The saturation field of the spin-(1, ½) XXZ two-leg ladder with biquadratic exchange

Each cell n ∈ ℤ has spins aₙ and bₙ of lengths 1 and ½ (ħ = 1), and

H = H₀ − h Sᶻ_total, with H₀ = Σₙ [aˣₙaˣₙ₊₁ + aʸₙaʸₙ₊₁ + bˣₙbˣₙ₊₁ + bʸₙbʸₙ₊₁ + 0.5 (aᶻₙaᶻₙ₊₁ + bᶻₙbᶻₙ₊₁) + 1.5 (aˣₙbˣₙ + aʸₙbʸₙ) + 0.75 aᶻₙbᶻₙ − 0.5 (aₙ·aₙ₊₁)²].

Bracket h_sat, the least h at which the polarized state is a ground state.

Bounds and percentage ranges are rounded outwards (lower ends down, upper ends up), but values after ≈ are rounded to the nearest. Excesses come from the printed numbers.

The polarized state has ⟨H₀⟩ = 0.5 × 1 + 0.5 × 1/4 + 0.75 × 1/2 − 0.5 × 1 = 0.5 per cell. A magnon (one spin lowered by a step) of momentum k costs an eigenvalue of h + T, where the Hermitian matrix T has

T_aa = −1.375 + 2 cos k, T_bb = −1.25 + cos k, T_ab = 0.75√2.

With u = cos k, det(h + T) = h² + 3uh − 2.625h + 2u² − 3.875u + 19/32. This is h² + 0.375h − 41/32 at k = 0 and h² − 5.625h + 207/32 at k = π. Over all k, the largest root in h occurs at k = π. Below it a magnon lowers the energy, so h_sat ≥ h₁ = (45 + 3√41)/16 ≈ 4.01309.

N magnons that change H₀ by E prove h_sat ≥ −E/N. A site named twice is lowered twice. On Bloch sums of the magnon pairs a₁a₁, a₁a₂, a₁a₃ and b₁a₂ with momentum 0, H₀ changes by [[−4.75, 3, 0, 0], [3, −2.75, 2, 0.75√2], [0, 2, −2.75, 0], [0, 0.75√2, 0, −2.625]], with lowest level at most −7.3380, so h_sat ≥ 3.6690, not yet above h₁. Each row below limits the span from the first magnon to the last, in sites ordered a₁, b₁, a₂, …, which cramps the larger N.

N | greatest span | states | momentum | mean span | h_sat ≥ | above h₁?
2 | 48 | 97 | 0 | 3.9 | 4.0685 | yes
3 | 24 | 600 | π | 10.9 | 4.0501 | yes
4 | 12 | 644 | 0 | 8.2 | 3.9068 | no
5 | 8 | 404 | π | 6.7 | 3.3689 | no
6 | 6 | 144 | 0 | 5.6 | 2.5281 | no

The two magnons favour a₁a₁ (21%), a₁a₂ (21%) and a₁a₃ (11%), with the rest spread over other configurations. A matrix-product state of bond dimension 16 has ⟨H₀⟩ ≤ −0.41406 and ⟨Sᶻ⟩ ≥ 1.27534 per cell, which gives h_sat ≥ (0.5 + 0.41406)/(1.5 − 1.27534) ≥ 4.0686.

From above, H is the sum of the translates of

K = aˣ₁aˣ₂ + aʸ₁aʸ₂ + bˣ₁bˣ₂ + bʸ₁bʸ₂ + (1/2) (aᶻ₁aᶻ₂ + bᶻ₁bᶻ₂) + (3/4) (aˣ₁bˣ₁ + aʸ₁bʸ₁ + aˣ₂bˣ₂ + aʸ₂bʸ₂) + (3/8) (aᶻ₁bᶻ₁ + aᶻ₂bᶻ₂) − (1/2) (a₁·a₂)² − h[(1/2) (aᶻ₁ + aᶻ₂ + bᶻ₁ + bᶻ₂)],

whose polarized state lies below all its states with 1, 2, 3 and 4 magnons beyond h ≈ 4.013, 4.3034, 3.407 and 2.152 respectively (no larger number needs more than the highest of these), so h_sat ≤ 4.304. Longer runs of sites, and added terms that cancel between translates, give these upper bounds:

best cluster tried of each length | equal shares | best terms added | excess over 4.0686 | time
a₁…b₂ | 4.304 | 4.304 | 5.8% | 0.08 s
a₁…a₃ | 4.722 | 4.203 | 3.3% | 0.2 s
a₁…b₃ | 4.577 | 4.194 | 3.1% | 0.2 s
a₁…a₄ | 4.719 | 4.155 | 2.1% | 1 s

So 4.0686 ≤ h_sat ≤ 4.155, which exceeds h₁ by 1.3 to 3.6%. The lower bound comes from the matrix-product state, and the upper from the row a₁…a₄, by separate certificates that are not printed.

With coupling g on (aₙ·aₙ₊₁)², and 2, 3 and 4 magnons kept within spans of only 32, 16 and 10 sites, which can understate or hide their binding:

g | h₁ | reached at | from 2 to 4 magnons | best upper bound on a₁…b₃
−0.25 | (45 + 3√41)/16 ≈ 4.0131 | k = π | not needed | 4.0131
−0.75 | (45 + 3√41)/16 ≈ 4.0131 | k = π | 4.4413 (N = 2) | 4.6686
−1 | (45 + 3√41)/16 ≈ 4.0131 | k = π | 4.9479 (N = 2) | 5.1992
−1.5 | (45 + 3√41)/16 ≈ 4.0131 | k = π | 6.0859 (N = 2) | 6.3404
−2 | (45 + 3√41)/16 ≈ 4.0131 | k = π | 7.2821 (N = 2) | 7.5306